Raising a lower bound a few operators at a time: 3 electrons in 4 orbitals of the radical B=[CH]

The radical CH₂B (SMILES B=[CH]). It lies along z. Bond lengths in Å: B–C 1.35. We keep 3 electrons in 4 localized ROHF/cc-pVDZ orbitals of the doublet, and freeze the other 10. Filled in the mean field: 1 = πx(B–C). Half filled: 2 = πy(B–C). Empty: 3 = πx*(B–C), 4 = πy*(B–C).

Let a_p and b_p remove an up and a down electron from orbital p, and E_pq = a_p†a_q + b_p†b_q. Then H = Σ h_pq E_pq + ½ Σ (pq|rs) (E_pq E_rs − δ_qr E_ps) is defined by these rounded integrals, with h_pq = h_qp and (pq|rs) = (qp|rs) = (rs|pq). Any others are set to zero. That can drop small repulsion integrals. With that and the rounding, this H is only a model of the active space. Energies are in millihartree.
h11 = −1193, h22 = −1211, h33 = −850, h44 = −837, h13 = 110, h24 = 86
(11|11) = 443, (11|22) = 413, (11|33) = 420, (11|44) = 383, (22|22) = 464, (22|33) = 394, (22|44) = 414, (33|33) = 446, (33|44) = 409, (44|44) = 446
(12|12) = 19, (13|13) = 112, (14|14) = 11, (23|23) = 11, (24|24) = 104, (34|34) = 18
(11|13) = −55, (11|24) = −45, (22|13) = −58, (22|24) = −65, (33|13) = −6, (33|24) = −8, (44|13) = 4, (44|24) = 8
(12|14) = −3, (12|23) = −5, (12|34) = 14, (13|24) = 86, (14|23) = 11, (14|34) = 3

E₀ is the lowest energy of this finite-basis H for N↑ = 2 up and N↓ = 1 down electrons. Write u_p = a_p†a_p and d_p = b_p†b_p for the occupations. ⟨H⟩ is linear in the moments, the expectation values of normal-ordered products, which make up the reduced density matrices (RDMs). As H is real, we can take the state to be real, so that a product and its adjoint have the same moment. Minimizing ⟨H⟩ over all values of the moments that meet a chosen set of necessary conditions is a semidefinite program, and gives a lower bound (the variational 2-RDM method, or bootstrap).

The N-representability conditions that we impose are:
- Sum rules: ⟨(N↑ − 2)X⟩ = ⟨(N↓ − 1)X⟩ = 0, where X is 1, a_p†a_q or b_p†b_q.
- Box bounds: a product of occupations has a moment between 0 and 1, and any other moment is within ±0.5.
- ⟨A†A⟩ ≥ 0 for each single operator A that is a product of one or two creators or annihilators.
- The square O†O has ⟨O†O⟩ ≥ 0 for every real combination O of the operators in a chosen basis, so that their moment matrix ⟨A†B⟩ is positive semidefinite. It has a block for each way of changing N↑ and N↓: a†a (with b†b and 1), a†b, b†a, aa, ba, bb, a†a†, a†b†, b†b†, a, b, a† and b†. Complete blocks give the P (pair), Q (hole pair) and G (particle–hole) conditions.

This H is small enough to diagonalize, so we do that first. To make a trial state, we take the main kets of the exact lowest state, and optimize and round their amplitudes. This trial state, which we don't normalize, gives an upper bound. In its kets, pq creates the singlet pair a_p†b_q† + a_q†b_p†, pp creates a_p†b_p†, and a lone p creates a_p†.
ψ = 100|11 2⟩ − 15|33 2⟩ − 8|13 4⟩ − 3|23 1⟩ + 2|33 4⟩ + 2|34 1⟩ − 2|44 2⟩
Its energy is U ≈ −2378.618, and its correlation energy, counted from its first ket, is 32. The orbitals hold 1.94, 0.98, 0.06 and 0.02 electrons. By the gap we mean U minus the lower bound, and by a gain or loss a rise or fall of the lower bound. We also solve with complete blocks beforehand, and use that bound and E₀ to judge our progress and decide when to stop.

We start from 73 operators, and add 2 by a quick search that, after each solve, takes the candidate with the highest estimated gain per operator. That gives this basis:
Complete blocks: a, b, a†, b†
Block a†a: 1, u1, a1†a3, u2, a2†a4, a3†a1, u3, a4†a2, u4, d1, b1†b3, d2, b2†b4, b3†b1, d3, b4†b2, d4
Block a†b: a1†b1, a1†b3, a2†b2, a2†b4, a3†b1, a3†b3, a4†b2, a4†b4
Block b†a: b1†a1, b1†a3, b2†a2, b2†a4, b3†a1, b3†a3, b4†a2, b4†a4
Block aa: a3a1, a4a2
Block ba: b1a1, b3a1, b2a2, b4a2, b1a3, b3a3, b2a4, b4a4
Block bb: all but b2b1 and b4b3
Block a†a†: a1†a3†, a2†a4†
Block a†b†: a1†b1†, a1†b3†, a2†b2†, a2†b4†, a3†b1†, a3†b3†, a4†b2†, a4†b4†
Block b†b†: b1†b3†, b2†b4†
The bound is then −2386.36.

At each step we look for single operators or small groups that would rule out the current minimizer, and shortlist them, mainly by cheap estimates that use ψ. We try each candidate by solving again, and keep the one that raises the bound most per operator. Those that we show or work through are picked afterwards: the winner, and a sample that favours large gains and violations. Choices are made before rounding, and ties or very near ties are broken arbitrarily. Gains, losses and computed bounds follow from the rounded gaps, so a very small gain or loss shows as zero. Moments, matrix entries, weights and other diagnostics are each rounded from unrounded values, so they can disagree in the last digits, or show as zero when small. Numbers are computed in floating point unless they are called proved. Proved bounds are rounded outwards, and the windows between them come from the printed numbers, as do percentages. By the minimizer we mean the optimal moments, taken near their analytic centre if they aren't unique.

The dual solution is a certificate: it writes ⟨H⟩ as the bound plus nonnegative terms, such as weighted squares. A term's slack is its value in ψ, so the slacks add up to the gap and show where the bound, or ψ, falls short. In a tight certificate, an operator's square can therefore have a large weight only if the operator nearly annihilates ψ. A certificate's split into squares isn't unique, so squares that we quote in different places can come from different splits. If a square averages to −v at the minimizer, forcing it up to zero should raise the bound by about kv²/2, where k is its stiffness. A new operator often gains more than that, since it allows other squares too. One extra solve gives the stiffness of every square: 1/k = gᵀ(∇²Φ)⁻¹g, where g is the gradient of that average with respect to the independent moments, and Φ = −μ Σ log det is the interior-point solver's barrier, summed over the blocks and scalar inequalities, at the central path's point with μ = gap/200.

Step 1. The gap is 7.74. We try 22 candidates, and show 11.
Slack in each block or other part of the certificate, leaving out any that rounds to zero: box bounds 0.1, single operators 0.9, a†a 3.2, a†b 1.2, b†a 0.8, ba 1.1, a†b† 0.4.
Terms with most slack, taking at most one from each block: the square of a2†a4 + 0.89 b2†b4 + 0.67 b1†b3 + 0.51 + … with weight 203 has 2.2; the square of a2†b4 − 0.24 a2†b2 − 0.17 a1†b3 + 0.13 a1†b1 + … with weight 108 has 1.0.
(a) The minimizer has ⟨d3b2†b4⟩ = −0.0010 (0.0000 in ψ; coefficient −16 in ⟨H⟩, counting every term with this moment), ⟨d2d3⟩ = 0 and ⟨d3d4⟩ = 0. For O = b3b2 − b4b3,
⟨O†O⟩ = ⟨d2d3⟩ + ⟨d3d4⟩ + 2⟨d3b2†b4⟩ = 0.00000 + 0.00000 − 0.00200 = −0.00200, against 0 in ψ.
Adding b4b3 would give the enlarged matrix the lowest eigenvalue −0.0013, whose eigenvector's square has stiffness 8200, which suggests a gain of 0.01. It gains 0.01.
(b) The minimizer has ⟨d3⟩ = 0.021 (0.032 in ψ), ⟨d1⟩ = 0.49 (0.97 in ψ), ⟨u2d3⟩ = 0.021, ⟨u4d1⟩ = 0.00 and ⟨a2†b1†b3a4⟩ = −0.068. For O = a2†b3 − 0.1 a4†b1,
⟨O†O⟩ = [⟨d3⟩ − ⟨u2d3⟩] + 0.01[⟨d1⟩ − ⟨u4d1⟩] + 0.2⟨a2†b1†b3a4⟩ = 0.0000 + 0.0049 − 0.0136 = −0.0087, against 0.00038 in ψ.
Adding a2†b3 and a4†b1 would give eigenvalue −0.010 and stiffness 16000, so we expect 0.80. They gain 0.67, though neither helps alone.
(c) The minimizer has ⟨a1†b2†b4a3⟩ = −0.07 (0.00 in ψ; coefficient 172 in ⟨H⟩), ⟨a1†b2†b3a4⟩ = −0.06 (0.00 in ψ; coefficient 22 in ⟨H⟩), ⟨u2d1⟩ = 0.49 (0.96 in ψ), ⟨u1d2⟩ = 0.47, ⟨u3d4⟩ = 0.000, ⟨u4d3⟩ = 0, ⟨a1†b2†b1a2⟩ = −0.01, ⟨a2†b1†b4a3⟩ = −0.05 and ⟨a3†b4†b3a4⟩ = −0.004. For O = b4a3 + b3a4 + 0.2 b2a1 + 0.2 b1a2,
⟨O†O⟩ = ⟨u3d4⟩ + ⟨u4d3⟩ + 0.04⟨u1d2⟩ + 0.04⟨u2d1⟩ + 2⟨a3†b4†b3a4⟩ + 0.4⟨a1†b2†b4a3⟩ + 0.4⟨a2†b1†b4a3⟩ + 0.4⟨a1†b2†b3a4⟩ + 0.4⟨a2†b1†b3a4⟩ + 0.08⟨a1†b2†b1a2⟩ = 0.038 (diagonal) − 0.108 (cross terms) = −0.070, against 0.0063 in ψ.
Adding b2a1, b1a2, b4a3 and b3a4 would give eigenvalue −0.033 and stiffness 2900, so we expect 1.6. They gain 2.30.
Gains from other candidates: a1†a4, a2†a3, b2†b1 and b3†b2 → 0.27; a2†a3, a4†a1, b2†b3 and b4†b1 → 0.49; a1†b4 and a3†b2 → 0.57; b2a3 and b1a4 → 0.46; b2b1 → 0.01; b2b1 and b4b3 → 0.31; a1†a2†, a2†a3† and a3†a4† → 0.15; a1†a2† and a3†a4† → 0.11.
We keep b2a1, b1a2, b4a3 and b3a4. To see why b3a4 and b1a2 go together, note that b3a4|13 4⟩ = b1a2|11 2⟩ and b3a4|34 1⟩ = −b1a2|11 2⟩. In ψ, |13 4⟩, |34 1⟩ and |11 2⟩ have amplitudes −8, 2 and 100, so they cancel in b3a4 + 0.1 b1a2. Its square averages to 0.00038 in ψ, against 0.010 for b3a4 alone. The new certificate has b1a2 in the square of b3a4 + 0.91 b4a3 + 0.14 b2a1 + 0.14 b1a2, with weight 77, and its cross terms with b1a2 supply 20 of the coefficient 22 of ⟨a2†b1†b4a3⟩ in ⟨H⟩.

Step 2. The gap is 5.44. We try 22 candidates, and show 12.
(a) The minimizer has ⟨d1⟩ = 0.493 (0.97 in ψ), ⟨d3⟩ = 0.018, ⟨u2d1⟩ = 0.493, ⟨u4d3⟩ = 0.007 and ⟨a2†b3†b1a4⟩ = 0.017. For O = a2†b1 + 0.7 a4†b3,
⟨O†O⟩ = [⟨d1⟩ − ⟨u2d1⟩] + 0.49[⟨d3⟩ − ⟨u4d3⟩] − 1.4⟨a2†b3†b1a4⟩ = 0.0000 + 0.0054 − 0.0238 = −0.0184, against 0.0010 in ψ.
Adding a2†b1 and a4†b3 would give eigenvalue −0.012 and stiffness 19000, so we expect 1.4. They gain 1.40, though neither helps alone.
(b) The minimizer has ⟨u1u2⟩ = 0.942 (0.961 in ψ), ⟨u1⟩ = 0.971, ⟨u2⟩ = 0.971, ⟨u3⟩ = 0.03, ⟨u4⟩ = 0.03, ⟨u3u4⟩ = 0 and ⟨a1†a2†a4a3⟩ = −0.104. For O = a1†a2† + 0.1 a3†a4†,
⟨O†O⟩ = [1 − ⟨u1⟩ − ⟨u2⟩ + ⟨u1u2⟩] + 0.01[1 − ⟨u3⟩ − ⟨u4⟩ + ⟨u3u4⟩] + 0.2⟨a1†a2†a4a3⟩ = 0.0000 + 0.0094 − 0.0208 = −0.0114, against 0.0009 in ψ.
Adding a1†a2† and a3†a4† would give eigenvalue −0.011 and stiffness 3400, so we expect 0.21. They gain 0.14, though neither helps alone.
Gains from other candidates: a1†b2, a2†b1 and a4†b3 → 1.53; a2†b1, a3†b2 and a4†b3 → 1.49; a2a1 and a4a3 → 0.14; b4a1 and b2a3 → 1.37; b4a1, b2a3 and b1a4 → 1.92; b3a2, b2a3 and b1a4 → 1.86; b3a2 and b1a4 → 1.34; b2a3 and b1a4 → 0.63; b1a4 → 0.12; b2b1 and b4b3 → 0.94.
We keep a2†b1 and a4†b3.

Step 3. The gap is 4.04. We try 22 candidates, and show 9.
Slack by part: box bounds 0.03, single operators 0.06, a†a 1.74, a†b 0.60, b†a 0.52, aa 0.01, ba 0.67, a†a† 0.01, a†b† 0.40.
Terms with most slack: the square of a2†a4 + 0.98 b2†b4 + 0.96 b1†b3 + 0.74 a1†a3 + … with weight 166 has 1.2; the square of b1†a3 − 0.76 b2†a4 − 0.31 b4†a4 − 0.18 b3†a3 + … with weight 19 has 0.5.
(a) The minimizer has ⟨d1⟩ = 0.43 (0.97 in ψ). For A = a2†b1, B = a4†b3 and C = a3†b2,
⟨A†A⟩ = ⟨d1⟩ − ⟨u2d1⟩ = 0.0069
⟨A†B⟩ = −⟨a2†b3†b1a4⟩ = −0.0090, ⟨B†B⟩ = ⟨d3⟩ − ⟨u4d3⟩ = 0.0117
⟨A†C⟩ = −⟨a2†b2†b1a3⟩ = −0.045, ⟨B†C⟩ = −⟨a3†b3†b2a4⟩ = 0.005, ⟨C†C⟩ = ⟨d2⟩ − ⟨u3d2⟩ = 0.53
So O = A + 0.6B + 0.1C has ⟨O†O⟩ = −0.0028, against 0.00041 in ψ.
Adding a3†b2 would give eigenvalue −0.0022 and stiffness 14000, so we expect 0.03. It gains 0.09.
(b) The minimizer has ⟨a3†b2†b1a4⟩ = −0.016 (0.000 in ψ; coefficient 28 in ⟨H⟩), ⟨a1†b4†b2a3⟩ = 0.011 (0.000 in ψ; coefficient 172 in ⟨H⟩), ⟨u1d4⟩ = 0.02, ⟨u3d2⟩ = 0, ⟨u4d1⟩ = 0.006 and ⟨a1†b4†b1a4⟩ = 0.002. For O = b2a3 + 0.7 b1a4 − 0.4 b4a1,
⟨O†O⟩ = ⟨u3d2⟩ + 0.49⟨u4d1⟩ + 0.16⟨u1d4⟩ + 1.4⟨a3†b2†b1a4⟩ − 0.8⟨a1†b4†b2a3⟩ − 0.56⟨a1†b4†b1a4⟩ = 0.000 + 0.003 + 0.003 − 0.022 − 0.009 − 0.001 = −0.026, against 0.0048 in ψ.
Adding b4a1, b2a3 and b1a4 would give eigenvalue −0.019 and stiffness 5500, so we expect 1.0. They gain 1.34, and separately they gain 0.06, 0.08 and 0.07.
(c) The minimizer has ⟨u1d2⟩ = 0.53 (0.00 in ψ) and ⟨d1⟩ = 0.43 (0.97 in ψ). For A = a1†b2 and B = a2†b1,
⟨A†A⟩ = ⟨d2⟩ − ⟨u1d2⟩ = 0
⟨A†B⟩ = −⟨a1†b1†b2a2⟩ = 0.0069, ⟨B†B⟩ = ⟨d1⟩ − ⟨u2d1⟩ = 0.007
So O = A − 0.6B has ⟨O†O⟩ = −0.0058, against 0.0022 in ψ.
Adding a1†b2 would give eigenvalue −0.0076 and stiffness 5500, so we expect 0.16. It gains 0.13.
Gains from other candidates: a1†b2, a3†b2 and a3†b4 → 0.91; b4a1 → 0.06; b2a3 and b1a4 → 0.63; b1a4 → 0.07; b2b1 and b4b3 → 0.19; a1†a2† and a3†a4† → 0.14.
We keep b4a1, b2a3 and b1a4. Since b1a4 takes an electron from the nearly empty πy*(B–C), it nearly annihilates ψ, and its square averages to only 0.0061 there. The new certificate has b1a4 in the square of b2a3 − 0.54 b4a1 + 0.25 b4a3 + 0.12 b1a4 + …, with weight 117, and its cross terms with b1a4 supply all of the coefficient 28 of ⟨a3†b2†b1a4⟩ in ⟨H⟩.

Step 4. The gap is 2.696. We try 22 candidates, and show 6.
Slack by part: box bounds 0.03, single operators 0.06, a†a 1.33, a†b 0.22, aa 0.01, ba 0.70, a†a† 0.01, a†b† 0.34.
The minimizer has ⟨d1⟩ = 0.531 (0.97 in ψ), ⟨u1d2⟩ = 0.426 (0.00 in ψ), ⟨d2⟩ = 0.430, ⟨u2d1⟩ = 0.526 and ⟨a1†b1†b2a2⟩ = −0.013. For O = a1†b2 − a2†b1,
⟨O†O⟩ = [⟨d2⟩ − ⟨u1d2⟩] + [⟨d1⟩ − ⟨u2d1⟩] + 2⟨a1†b1†b2a2⟩ = 0.0040 + 0.0050 − 0.0260 = −0.0170, against 0.0061 in ψ.
Adding a1†b2 would give eigenvalue −0.010 and stiffness 6900, so we expect 0.35. It gains 0.225.
Other candidates:
add | lowest eigenvector of the enlarged matrix | eigenvalue −v | eigenvector's square in ψ | k | kv²/2 | gain
a1†a4, a3†a2 | a1†a4 − 0.1 a3†a2 | −0.0095 | 0.0013 | 4100 | 0.19 | 0.133
a1†a4, a3†a2, b3†b2 | a1†a4 − 0.1 a3†a2 + 0.05 b3†b2 | −0.011 | 0.0012 | 4000 | 0.24 | 0.149
a2†a3, a4†a1, b4†b1 | a2†a3 − 0.1 a4†a1 + 0.05 b4†b1 | −0.010 | 0.0024 | 3800 | 0.19 | 0.145
a2a1, a4a3 | a4a3 + 0.1 a2a1 | −0.0095 | 0.00087 | 4200 | 0.19 | 0.133
b4b3 | 0.7 b4b3 − 0.7 b3b2 + 0.2 b4b1 | −0.0025 | 0 | 5700 | 0.018 | 0.029
We keep a1†b2, which moves an electron from πy(B–C) to πx(B–C) and flips its spin. Since a1†b2 puts an electron into the nearly full πx(B–C), it nearly annihilates ψ, and its square averages to about 0 there. The new certificate has a1†b2 in the square of a2†b1 + 0.64 a4†b3 − 0.1 a1†b2, with weight 111, and its cross terms with a1†b2 supply 21 of the coefficient 38 of ⟨a1†b1†b2a2⟩ in ⟨H⟩.

Step 5. The gap is 2.471. We try 22 candidates, and show 7.
Terms with most slack: the square of b1†b3 + 0.96 b2†b4 + 0.87 a1†a3 + 0.74 a2†a4 + … with weight 193 has 1.0; the square of b2a4 − 0.59 b4a4 − 0.59 b3a3 + 0.51 b1a3 + … with weight 46 has 0.32.
add | eigenvector | −v | in ψ | k | kv²/2 | gain
a1†a4, a3†a2 | a1†a4 − 0.1 a3†a2 | −0.010 | 0.0013 | 3900 | 0.20 | 0.125
a2†a3, a4†a1, b1†b2 | a2†a3 − 0.1 a4†a1 − 0.05 b1†b2 | −0.011 | 0.0021 | 3400 | 0.21 | 0.136
a1†b4 | 0.7 a2†b1 + 0.6 a1†b4 + 0.3 a4†b3 + … | −0.0052 | 0.00068 | 2200 | 0.030 | 0.039
a2†b3 | 0.7 a1†b2 + 0.7 a2†b3 + 0.2 a2†b1 − 0.04 a4†b3 | −0.0049 | 0.0043 | 3000 | 0.036 | 0.027
a3†b2 | 0.8 a2†b1 + 0.5 a4†b3 − 0.2 a1†b2 + 0.05 a3†b2 | −0.0012 | 0.00025 | 48000 | 0.035 | 0.080
a1†a2†, a2†a3† | a1†a2† + 0.2 a2†a3† | −0.00087 | 0.0060 | 5400 | 0.002 | 0.011
a1†a2†, a3†a4† | a1†a2† + 0.1 a3†a4† | −0.010 | 0.0009 | 4000 | 0.20 | 0.125
We keep a3†b2, which moves an electron from πy(B–C) to πx*(B–C) and flips its spin.

Step 6. The gap is 2.391. We try 18 candidates, and show 8.
add | eigenvector | −v | in ψ | k | kv²/2 | gain
a1†a4, a3†a2 | a1†a4 − 0.1 a3†a2 | −0.0093 | 0.0012 | 4100 | 0.18 | 0.126
a1†a4, a3†a2, b2†b1 | a1†a4 − 0.1 a3†a2 − 0.04 b2†b1 | −0.010 | 0.0026 | 3900 | 0.20 | 0.138
a1†b4 | 0.7 a1†b4 + 0.7 a2†b1 + 0.2 a4†b3 + 0.1 a1†b2 + … | −0.0076 | 0.00083 | 2200 | 0.064 | 0.044
a2†b3 | 0.7 a1†b2 + 0.7 a2†b3 + 0.09 a2†b1 − 0.07 a4†b3 + … | −0.0060 | 0.0041 | 2500 | 0.045 | 0.031
a3†b4 | 0.8 a1†b2 + 0.6 a3†b4 + 0.2 a4†b3 − 0.08 a3†b2 + … | −0.0015 | 0.00018 | 22000 | 0.025 | 0.026
a2a1, a4a3 | a4a3 + 0.1 a2a1 | −0.0093 | 0.00084 | 4200 | 0.18 | 0.126
a4a1, a4a3 | a4a3 + 0.2 a4a1 | −0.00089 | 0.0060 | 5600 | 0.002 | 0.012
b4b3 | 0.7 b4b3 − 0.7 b3b2 + 0.1 b4b1 | −0.0029 | 0 | 5000 | 0.021 | 0.016
We keep a1†a4 and a3†a2. Note that a1†a4|13 4⟩ = −a3†a2|11 2⟩. These kets have amplitudes −8 and 100 in ψ, so they cancel in a1†a4 − 0.08 a3†a2. Its square averages to 0.00087 in ψ, against 0.0069 for a1†a4 alone. The new certificate has a3†a2 in the square of a1†a4 − 0.1 a3†a2, with weight 16.

Step 7. The gap is 2.265. We try 28 candidates, and show 11.
(a) The minimizer has ⟨d1⟩ = 0.54 (0.97 in ψ). For A = a1†b4 and B = a2†b1,
⟨A†A⟩ = ⟨d4⟩ − ⟨u1d4⟩ = 0.005
⟨A†B⟩ = −⟨a1†b1†b4a2⟩ = −0.0097, ⟨B†B⟩ = ⟨d1⟩ − ⟨u2d1⟩ = 0.005
So O = A + B has ⟨O†O⟩ = −0.0094, against 0.0065 in ψ.
Adding a1†b4 would give eigenvalue −0.0071 and stiffness 2200, so we expect 0.055. It gains 0.039.
(b) The minimizer has ⟨u1u4⟩ = 0.019 (0.010 in ψ) and ⟨a1†a2†a4a3⟩ = −0.091 (−0.076 in ψ; coefficient 150 in ⟨H⟩). For A = a1†a4, B = a3†a2 and C = b2†b1,
⟨A†A⟩ = ⟨u4⟩ − ⟨u1u4⟩ = 0.0087
⟨A†B⟩ = −⟨a1†a2†a4a3⟩ = 0.0911, ⟨B†B⟩ = ⟨u2⟩ − ⟨u2u3⟩ = 0.95
⟨A†C⟩ = ⟨a1†b1†b2a4⟩ = 0.023, ⟨B†C⟩ = ⟨a2†b2†b1a3⟩ = 0.01, ⟨C†C⟩ = ⟨d1⟩ − ⟨d1d2⟩ = 0.54
So O = A − 0.1B − 0.04C has ⟨O†O⟩ = −0.00092, against 0.0028 in ψ.
Adding b2†b1 would give eigenvalue −0.00084 and stiffness 17000, so we expect 0.006. It gains 0.012.
(c) The minimizer has ⟨d1b2†b4⟩ = 0.0015 (0.0000 in ψ; coefficient −84 in ⟨H⟩), ⟨d1d2⟩ = 0 and ⟨d1d4⟩ = 0. For O = b2b1 − b4b1,
⟨O†O⟩ = ⟨d1d2⟩ + ⟨d1d4⟩ − 2⟨d1b2†b4⟩ = 0.0000 + 0.0000 − 0.0030 = −0.0030, against 0 in ψ.
Adding b2b1 would give eigenvalue −0.0015 and stiffness 5100, so we expect 0.006. It gains 0.004.
Gains from other candidates: b1†b2 → 0.023; b1†b2 and b2†b1 → 0.037; b1†b2, b2†b1 and b3†b2 → 0.052; b1†b4 → 0.004; b3†b4 → 0.003; a2†b3 → 0.030; b3a2 → 0.031; a1†a2†, a2†a3† and a3†a4† → 0.004.
We keep a1†b4, which moves an electron from πy*(B–C) to πx(B–C) and flips its spin.

Step 8. The gap is 2.226. We try 22 candidates.
As a check, we then solve for each operator not yet in block a†a, with these gains: a1†a2 → 0.006; a2†a1 → 0.000; a2†a3 → 0.000; a3†a4 → 0.004; a4†a1 → 0.000; a4†a3 → 0.000; b1†b2 → 0.023; b1†b4 → 0.003; b2†b1 → 0.008; b2†b3 → 0.000; b3†b2 → 0.013; b3†b4 → 0.002; b4†b1 → 0.011; b4†b3 → 0.002.
And for each not yet in block a†b: a2†b3 → 0.095; a3†b4 → 0.030; a4†b1 → 0.004.
And for each not yet in block ba: b3a2 → 0.047.
And for each not yet in block bb: b2b1 → 0.002; b4b3 → 0.002.
The best of these is also the best of our candidates. We keep a2†b3, which moves an electron from πx*(B–C) to πy(B–C) and flips its spin.

With 15 operators added, the bound is −2380.749 and the gap is 2.131. We stop here, because little is left to gain in this way.

To judge what completing one block would gain, we can add up kv²/2 over the negative eigenvectors that it would have at the last minimizer:
block | lowest eigenvalue | Σ kv²/2 | gain
a†a | −0.0064 | 0.21 | 0.236
a†b | −0.0022 | 0.088 | 0.100
b†a | 0.0063 | 0 | 0.000
aa | −0.00037 | 0.002 | 0.006
ba | −0.0013 | 0.033 | 0.042
bb | −0.0034 | 0.025 | 0.035
a†a† | −0.00037 | 0.002 | 0.006
a†b† | 0.0056 | 0 | 0.000
b†b† | 0.036 | 0 | 0.000
Completing every block, which gives all of P, Q and G, would leave a gap of 1.710. Adding the T1 and T2 conditions as well, ⟨O†O + OO†⟩ ≥ 0 for every cubic O, would leave 0.217.

The sum-of-squares certificate for the conditions that we chose, rounded to rational numbers and verified in exact arithmetic, proves E₀ ≥ −2380.749. These are some of its main squares:
weight | operator | slack
229 | b3a3 + 0.15 b1a1 + 0.12 b1a3 + 0.08 b3a1 + … | 0.01
198 | a2†a4 + 0.82 b2†b4 + 0.76 b1†b3 + 0.4 u3 + … | 0.63
198 | b4a3 + 0.16 b3a4 + 0.14 b4a1 + 0.1 b2a1 + … | 0.11
188 | b3a4 + 0.1 b1a2 + 0.05 b2a1 + … | 0.05
175 | a1†a3 − 0.78 u1 − 0.73 u3 + 1.06 + … | 0.57
124 | a2†b1 + 0.59 a4†b3 − 0.13 a1†b2 + 0.04 a1†b4 + … | 0.04
Note that b3a3|33 2⟩ = b1a1|11 2⟩. These kets have amplitudes −15 and 100 in ψ, so they cancel in b3a3 + 0.15 b1a1. Its square averages to 0.00038 in ψ, against 0.022 for b3a3 alone.

With the trial state, we have proved −2380.749 ≤ E₀ ≤ −2378.618, a window of 2.131, or 6.7% of ψ's correlation energy. Our earlier diagonalization gave E₀ ≈ −2378.835, so the lower bound is off by 1.914 and the upper by 0.217.